Free energy of the spin-1 Ising antiferromagnet in a field on the star (3.12.12) lattice

The infinite star (3.12.12) lattice has sites A to F in each cell (x,y). The bonds are A–B, A–C, A–F(0,−1), B–C, B–E(−1,0), C–D, D–E, D–F, E–F and their translates, where a bare letter means cell 0. Each site has a spin σ = +1, 0 or −1. The Boltzmann weight has a factor (1/2)^(σᵢσⱼ) for each bond and 2^σᵢ for each site. Z sums these weights on a box of N sites with free boundaries. Bound p = lim (ln Z)/N, which is −βf per site.

Bounds are rounded outwards (lower ones down, upper ones up). Gaps and percentages come from the printed numbers.

Give the states +, 0, − independent probabilities (16/37, 12/37, 9/37) on every site. By Gibbs–Bogoliubov, p is at least any state's entropy plus its mean log weight, here 1.0716 + 0.0537 ln(1/2) + (7/37) ln 2, so p ≥ 1.1655.

Order the sites by y, then x, then letter, and write the weight as a product of one factor W per site, which depends on that site and on a few earlier ones, its shield. Summing over the last site turns its W into a number R(shield), and so on backwards, so each site multiplies Z by between min R and max R. Moving a positive factor from some sites in one W to their translates in another leaves p unchanged, and can make R more even. Each site is numbered 0, and its shield 1, 2, … is the first k of its list, but always includes those before the semicolon, with which it interacts.
A: F(0,−1); E(−1,0), F(1,−1), F(−1,0), F(2,−1)
B: A, E(−1,0); F(1,−1), F(−1,0), F(2,−1)
C: B, A; F(1,−1), F(−1,0), F(2,−1)
D: C; F(1,−1), F(−1,0), F(2,−1), F(−2,0)
E: D; F(1,−1), F(2,−1), F(−1,0), F(3,−1)
F: E, D; F(−1,0), F(2,−1), F(−2,0)

With nothing moved, only the sites that interact with site 0 matter.
A: W = (1/2)^(−σ₀ + σ₀σ₁), so R(+) = 3, R(0) = 2 + 1 + 1/2 = 7/2, R(−) = 4 + 1 + 1/4 = 21/4.
B: W = (1/2)^(−σ₀ + σ₀σ₁ + σ₀σ₂), so R(+0) = R(0+) = 3, R(0−) = R(−0) = 4 + 1 + 1/4 = 21/4, R(−−) = 8 + 1 + 1/8 = 73/8, and otherwise R = 7/2.
C: W = (1/2)^(−σ₀ + σ₀σ₁ + σ₀σ₂), so R(+0) = R(0+) = 3, R(0−) = R(−0) = 4 + 1 + 1/4 = 21/4, R(−−) = 8 + 1 + 1/8 = 73/8, and otherwise R = 7/2.
D: W = (1/2)^(−σ₀ + σ₀σ₁), so R(+) = 3, R(0) = 2 + 1 + 1/2 = 7/2, R(−) = 4 + 1 + 1/4 = 21/4.
E: W = (1/2)^(−σ₀ + σ₀σ₁), so R(+) = 3, R(0) = 2 + 1 + 1/2 = 7/2, R(−) = 4 + 1 + 1/4 = 21/4.
F: W = (1/2)^(−σ₀ + σ₀σ₁ + σ₀σ₂), so R(+0) = R(0+) = 3, R(0−) = R(−0) = 4 + 1 + 1/4 = 21/4, R(−−) = 8 + 1 + 1/8 = 73/8, and otherwise R = 7/2.
Hence 3 × 3 × 3 × 3 × 3 × 3 ≤ e^(6p) ≤ 21/4 × 73/8 × 73/8 × 21/4 × 21/4 × 73/8, and 1.098 ≤ p ≤ 1.935.

At k = 1, move factors from 1 of D to 0 of C; 1,2 of C to 0,1 of B; 1,2 of F to 0,1 of E; 1 of A to 0 of F; 2 of B to 0 of E; 2 of C to 0 of A; 1 of C to 0 of B; 2 of F to 0 of D and 1 of F to 0 of E.
A: W = (1/2)^(−σ₀ + σ₀σ₁) · (5/4)^σ₁ · (6/7)^σ₀, so R(+) = 15/14 + 5/4 + 35/24 = 635/168, R(0) = 12/7 + 1 + 7/12 = 277/84, R(−) = 96/35 + 4/5 + 7/30 = 793/210.
B: W = (1/2)^(−σ₀ + σ₀σ₁ + σ₀σ₂) · (3/2)^(σ₀σ₁) · (4/3)^σ₂ · (6/7)^σ₀, so R(++) = 806/189, R(+0) = 193/63, R(+−) = 27/14 + 3/4 + 7/24 = 499/168, R(0+) = 254/63, R(00) = 277/84, R(0−) = 793/224, R(−+) = 169/42, R(−0) = 417/112, R(−−) = 24/7 + 3/4 + 21/128 = 3891/896.
C: W = (1/2)^(−σ₀ + σ₀σ₁ + σ₀σ₂) · (7/6)^(σ₀² + σ₁ + σ₂) · (2/3)^(σ₁σ₂) · (4/5)^σ₀, so R(++) = 0.423 + 0.907 + 2.647 = 3.977, R(+0) = R(0+) = 1.089 + 1.167 + 1.701 = 3.957, R(+−) = R(−+) = 2.800 + 1.500 + 1.094 = 5.394, R(00) = 1.867 + 1 + 0.729 = 3.596, R(0−) = R(−0) = 3.200 + 0.857 + 0.313 = 4.370, R(−−) = 3.657 + 0.490 + 0.089 = 4.236.
D: W = (1/2)^(−σ₀ + σ₀σ₁) · (6/7)^(σ₁²) · (5/4)^σ₁ · (5/6)^σ₀, so R(+) = 25/28 + 15/14 + 9/7 = 13/4, R(0) = 5/3 + 1 + 3/5 = 49/15, R(−) = 16/7 + 24/35 + 36/175 = 556/175.
E: W = (1/2)^(−σ₀ + σ₀σ₁) · (4/3)^(−σ₀ + σ₀σ₁) · (5/6)^σ₀, so R(+) = 5/6 + 1 + 6/5 = 91/30, R(0) = 5/4 + 1 + 4/5 = 61/20, R(−) = 15/8 + 1 + 8/15 = 409/120.
F: W = (1/2)^(−σ₀ + σ₀σ₁ + σ₀σ₂) · (3/4)^(σ₁σ₂) · (4/5)^σ₀ · (6/5)^(σ₁ + σ₂), so R(++) = 54/125 + 27/25 + 27/10 = 1053/250, R(+0) = R(0+) = 24/25 + 6/5 + 3/2 = 183/50, R(+−) = R(−+) = 32/15 + 4/3 + 5/6 = 43/10, R(00) = 8/5 + 1 + 5/8 = 129/40, R(0−) = R(−0) = 8/3 + 5/6 + 25/96 = 361/96, R(−−) = 10/3 + 25/48 + 125/1536 = 2015/512.
Hence, rounding outwards, 277/84 × 499/168 × 3.595 × 556/175 × 91/30 × 129/40 ≤ e^(6p) ≤ 635/168 × 3891/896 × 5.394 × 49/15 × 409/120 × 43/10, and 1.166 ≤ p ≤ 1.393.

Next, arbitrary moved factors are optimized for each side separately, the lower one by a local search. The upper bound is then the Markov entropy decomposition, which replaces the entropy per site by that of a site given its shield. Gaps are relative to Δ = p − 1.0986, the gain over uniformly random states, which is 0.195 at the midpoint of the best bounds.
k | shield states | p ≥ | p ≤ | gap/Δ | time
1 | 36 | 1.275 | 1.313 | 19% | 0.2 s
2 | 54 | 1.2927 | 1.2947 | 1.0% | 0.2 s
3 | 162 | 1.29368 | 1.29384 | 0.082% | 0.2 s
4 | 486 | 1.293742 | 1.293775 | 0.017% | 0.6 s
5 | 1,458 | 1.2937566 | 1.2937620 | 0.0028% | 5 s

The Bethe approximation, 1.3240, lies 16% of Δ above the best upper bound. At k = 4, the upper bound is 1.935 with nothing moved, 1.4139 with one-site factors, 1.293834 with pairs and 1.293775 with triples, as with all factors.

The local distribution that attains the k = 5 upper bound has, uncertified, ⟨σᵢσⱼ⟩ = −0.209 and ⟨σᵢ⟩ = 0.164, against 0.036 and 0.189 in the product state. With the weight 2^(σᵢ) changed to w^(σᵢ), the bounds on p are these.
w | product state ≥ | k = 4 ≥ | k = 4 ≤
5/4 | 1.105 | 1.242847 | 1.242893
3/2 | 1.121 | 1.256391 | 1.256433
5/3 | 1.134 | 1.267799 | 1.267838
2 | 1.165 | 1.293742 | 1.293775
5/2 | 1.215 | 1.336198 | 1.336224
3 | 1.265 | 1.379653 | 1.379672
5 | 1.454 | 1.5436379 | 1.5436435